Ground-state bootstrap of an anharmonic well in a magnetic field

A spinless particle of unit mass and charge moves in ℝ², with ħ = 1, in a uniform field B = 2 across the plane. H = ½(p − A)² + V, with A = ½B(−y, x) and
  V = −2x² + 0.5x⁴ + 0.5y² + 0.1y⁴ + 0.1xy².
Bound the ground energy E₀ on both sides.

Bounds, including those on V and trial energies, are rounded outwards (lower ones down, upper ones up). Widths, growth factors and percentages come from the printed numbers, and keep two significant digits.

Expanded,
  H = 0.5p_x² + 0.5p_y² − xp_y + yp_x + 0.5x⁴ + 0.1y⁴ + 0.1xy² − 1.5x² + y².
Means are averaged over the symmetry y → −y with complex conjugation. The equations of motion are
  i[H, x] = p_x + y
  i[H, y] = p_y − x
  i[H, p_x] = p_y − 2x³ − 0.1y² + 3x
  i[H, p_y] = −p_x − 0.4y³ − 0.2xy − 2y
and stationarity gives
  O = y: ⟨p_y⟩ − ⟨x⟩ = 0
  O = p_x: ⟨p_y⟩ − 2⟨x³⟩ − 0.1⟨y²⟩ + 3⟨x⟩ = 0
  O = xy: ⟨xp_y⟩ + ⟨yp_x⟩ − ⟨x²⟩ + ⟨y²⟩ = 0
  O = xp_x: ⟨p_x²⟩ + ⟨xp_y⟩ + ⟨yp_x⟩ − 2⟨x⁴⟩ − 0.1⟨xy²⟩ + 3⟨x²⟩ = 0
  O = yp_y: ⟨p_y²⟩ − ⟨xp_y⟩ − ⟨yp_x⟩ − 0.4⟨y⁴⟩ − 0.2⟨xy²⟩ − 2⟨y²⟩ = 0
No operator lowers the ground energy, so ⟨O†[H, O]⟩ ≥ 0:
  O = x − iy: −⟨xp_y⟩ + ⟨yp_x⟩ + ⟨x²⟩ + ⟨y²⟩ + 1 ≥ 0
  O = p_x + ip_y: −⟨p_x²⟩ − ⟨p_y²⟩ + 2⟨x³p_y⟩ − 0.4⟨y³p_x⟩ − 0.2⟨xyp_x⟩ + 0.1⟨y²p_y⟩ − 3⟨xp_y⟩ − 2⟨yp_x⟩ + 3⟨x²⟩ + 0.6⟨y²⟩ + 0.1⟨x⟩ − 0.5 ≥ 0
  O = p_x − ip_y: ⟨p_x²⟩ + ⟨p_y²⟩ − 2⟨x³p_y⟩ + 0.4⟨y³p_x⟩ + 0.2⟨xyp_x⟩ − 0.1⟨y²p_y⟩ + 3⟨xp_y⟩ + 2⟨yp_x⟩ + 3⟨x²⟩ + 0.6⟨y²⟩ + 0.1⟨x⟩ − 0.5 ≥ 0
  O = p_x − ix: −⟨p_x²⟩ + ⟨xp_y⟩ − ⟨yp_x⟩ − 2⟨x⁴⟩ − 0.1⟨xy²⟩ + 6⟨x²⟩ − 1 ≥ 0
  O = p_y − iy: −⟨p_y²⟩ + ⟨xp_y⟩ − ⟨yp_x⟩ − 0.4⟨y⁴⟩ − 0.2⟨xy²⟩ − 1.4⟨y²⟩ + 0.1⟨x⟩ + 1.5 ≥ 0
Products of x and p are Weyl-ordered.

The lowest Landau level and V ≥ −2.001, which a sum of squares proves, give E₀ ≥ −1.001. With mixed moments, H equals −0.95 + v†Gv, where the positive pivots of G's Gaussian elimination show that it is a sum of squares:
  v = (p_y, ip_x, y², x², iy, x, 1), G = [0.5, −0.419, 0, 0, −0.7, −0.5, 0; −0.419, 0.5, 0.103, −0.013, 0.5, 0.481, 0; 0, 0.103, 0.1, 0, −0.061, 0.05, −0.026; 0, −0.013, 0, 0.5, 0.008, 0, −1.02; −0.7, 0.5, −0.061, 0.008, 1.052, 0.664, 0; −0.5, 0.481, 0.05, 0, 0.664, 0.54, −0.013; 0, 0, −0.026, −1.02, 0, −0.013, 2.131], pivots ≈ 0.50, 0.15, 0.029, 0.50, 0.022, 0.012, 0.043
So E₀ ≥ −0.95.

By themselves, squares O†O with O above weight 2 add nothing, since their leading terms can't cancel. They count in the rows that impose both ⟨O†O⟩ ≥ 0 and ⟨O†[H, O]⟩ ≥ 0. The weights are 1 for x and y and 2 for each momentum. The table has the least and greatest ⟨H⟩ that the constraints allow, for all O up to a weight, from exactly checked semidefinite duals. The width between them is relative to E₀ − min V ≈ 2.05.

constraints | free moments | lower | upper | width | seconds
squares only | 16 | −0.87 | none | — | 0.02
both, weight 2 | 13 | −0.87 | 0.57 | 0.70 | 0.04
both, weight 3 | 27 | −0.031 | 0.54 | 0.28 | 0.1
both, weight 4 | 43 | 0.04487 | 0.16 | 0.056 | 0.5
both, weight 5 | 70 | 0.045299 | 0.086 | 0.020 | 3
both, weight 6 | 99 | 0.04531286 | 0.045363 | 2.4×10⁻⁵ | 12
both, weight 7 | 143 | 0.04531300 | 0.04531302 | 9.8×10⁻⁹ | 63

A trial state with 46 oscillator states a mode gives E₀ ≤ 0.04531301. With constraints left out at weight 5, each bound's distance from the opposite end of the best interval, [0.04531300, 0.04531301], grows by the factor in brackets:

restriction | lower | upper
momenta appear in no product | −0.16 (×15000) | 0.55 (×12)
no product of two momenta | 0.0435 (×130) | 0.15 (×2.6)
no O above weight 2 mixes variables | 0.0382 (×510) | 0.23 (×4.5)
⟨O†[H, O]⟩ ≥ 0 only to weight 4, stationarity kept | 0.04487 (×32) | 0.16 (×2.8)
⟨O†O⟩ only to weight 4 | 0.045229 (×6.0) | 0.129 (×2.1)

With ⟨H⟩ at most the trial state's energy, the constraints bound other means, beside uncertified values.

mean of | certified at weight 5 | an optimum with squares only
L = xp_y − yp_x | [1.4659, 1.4684] | 1.39
x² + y² | [2.0047, 2.0063] | 2.25
x | [−1.1613, −1.1549] | −0.0031
x² − y² | [1.24720, 1.24747] | 1.77
(x² + y²)² | [5.4431, 5.4487] | 5.08

The trial states (x + iy)ᵐ exp(−(x² + y²)/4v) have energies
  m = 0: 0.25/v − 0.5v + 1.8v² ≤ 0.695 at v = 0.46
  m = 1: 0.5/v − 1 − v + 5.4v² ≤ 0.714 at v = 0.39
At B = 0, weight 5 and a trial state put the ground energy in [−0.30719, −0.30705], so the diamagnetic shift is in [0.352363, 0.352504]. Keeping the zero-field state adds B²⟨x² + y²⟩/8 ≈ 0.917, which is 160% above the shift's upper bound. In other fields, at weight 5:

B | E₀ | ⟨xp_y − yp_x⟩
1 | [−0.1952, −0.1877] | [0.524, 0.546]
3 | [0.345, 0.426] | [2.28, 2.42]
4 | [0.700, 0.775] | [3.22, 3.37]